Band bottom of a hexagonal array of antidots with space group P6₂

A particle in the infinite continuum has H = −∇²/(4π²) + V. The cell is spanned by two unit vectors 120° apart and a perpendicular one of length 0.8. With centres in fractional coordinates, V = 2 in balls of radius 0.17 centred at (0.2, 0.7, 1/3), (0.3, 1/2, 0), (1/2, 0.2, 2/3), (1/2, 0.8, 2/3), (0.7, 1/2, 0) and (0.8, 0.3, 1/3); and V = 0 elsewhere. Bound its least energy E₀.

Bounds are rounded outwards (lower ones down, upper ones up), and each term in a sum's upper bound is rounded up. Percentage widths come from the printed numbers.

The balls fill f = 6×(4π/3)×0.17³/(0.8×√3/2) ≈ 0.178224 of the cell. So ⟨V⟩ ≈ 0.356448, its variance is σ² ≈ 0.5858, and 0 ≤ E₀ ≤ 0.3565. Wave vectors are listed in the reciprocal basis, so exp(2πi G·r) is periodic for integers G = (h, j, l), and |G|² = (4/3)[h² + hj + j² + 1.171875l²]. The ground state is periodic, and every wave but the constant has kinetic energy t = |G|² ≥ 4/3. Temple's bound is ⟨V⟩ − σ²/(4/3 − ⟨V⟩) ≥ −0.244, no better than min V. Capping all those t at 4/3 lowers H to 4/3 + V minus 4/3 times the projector on the constant. So E is a lower bound if 4/3 + V − E is positive, with harmonic mean at least 4/3. At E = 0.1492 that mean is 1/(0.178224/(4/3 + 1.8508) + 0.821776/(4/3 − 0.1492)) ≈ 1.33340.

The Fourier coefficients are V(G) = V f F S, where F = 3(sin x − x cos x)/x³ at x = 2π|G| × radius, and S is the mean of exp(−2πi G·r) over the centres. Let w sum |V(G)|² over a set of equivalent G, so that by Parseval the w total σ². Among the first shells, it vanishes for (0, 0, 1) and (0, 0, 2). Off the constant, H ≥ t, so by the Schur complement any E below 4/3 with Σ w/(t − E) ≤ ⟨V⟩ − E is a lower bound. Try E = 0.1987, with F and w calculated from unrounded values:

G | count | t | x | F | S | w | w/(t − 0.1987) ≤
(1, 0, 0) | 6 | 4/3 | 1.23 | 0.856 | −0.333 | 0.06205 | 0.05469
(1, 0, 1) | 12 | 139/48 | 1.82 | 0.706 | 0.012 − 0.378i | 0.1087 | 0.04031
(1, 1, 0) | 6 | 4 | 2.14 | 0.612 | 0.270 | 0.02077 | 0.00547
(2, 0, 0) | 6 | 16/3 | 2.47 | 0.510 | −0.206 | 0.00841 | 0.00164
(1, 1, 1) | 12 | 5.5625 | 2.52 | 0.493 | 0.020 − 0.323i | 0.03882 | 0.00724
(2, 0, 1) | 12 | 331/48 | 2.80 | 0.405 | −0.302 + 0.522i | 0.09085 | 0.01357

The remaining 0.2562, or 44% of σ², has t ≥ 91/12 and adds at most 0.03470. The total, 0.15762, is under ⟨V⟩ − E ≥ 0.15774, so E₀ ≥ 0.1987, which beats 0.1492.

Now keep all waves below t = Λ, and write [g] for a function's matrix in them. Schur's bound subtracts ([V²] − [V]²)/(Λ − E) from [V]. Capping the kinetic energy at Λ replaces [V] by [1/(Λ + V − E)]⁻¹ − Λ + E, since a positive g is at least [1/g]⁻¹. Either way, E is a lower bound if t plus that matrix has no eigenvalue below E.

waves | Λ | Ritz (upper) | Schur | capped | width/(⟨V⟩ − E₀) | time
1 | 4/3 | 0.36 | −0.07 | 0.14 | 224% | 7 ms
21 | 4 | 0.281 | 0.207 | 0.225 | 57% | 12 ms
47 | 6.90 | 0.272 | 0.240 | 0.244 | 28% | 32 ms
149 | 14.1 | 0.2597 | 0.2521 | 0.2527 | 7.1% | 0.1 s
393 | 26.9 | 0.2592 | 0.2557 | 0.2558 | 3.5% | 1.0 s
977 | 148/3 | 0.2582 | 0.2569 | 0.2570 | 1.2% | 14 s

So 0.2570 ≤ E₀ ≤ 0.2582. The table's percentages take ⟨V⟩ − E₀ as 0.098248. From 149 waves on, the width falls about as Λ^−1.4. The Ritz state has kinetic energy 0.076, and 9.1% of its weight in the balls, which fill 18%.

Second-order perturbation theory has Σw/t ≈ 0.04654 + 0.03754 + 0.00519 + 0.00158 + 0.00698 + 0.01317, plus at most 0.03379. Its energy, in [0.2116, 0.2455], is provably too low.

At other strengths:

V scaled by | ⟨V⟩ | capped, one wave | E₀ from 393 waves
−1 | −0.3564 | −1.0991 | [−0.5121, −0.5040]
0.25 | 0.0891 | 0.0672 | [0.08160, 0.08190]
1 | 0.3564 | 0.1492 | [0.2558, 0.2592]
4 | 1.4258 | 0.2083 | [0.521, 0.541]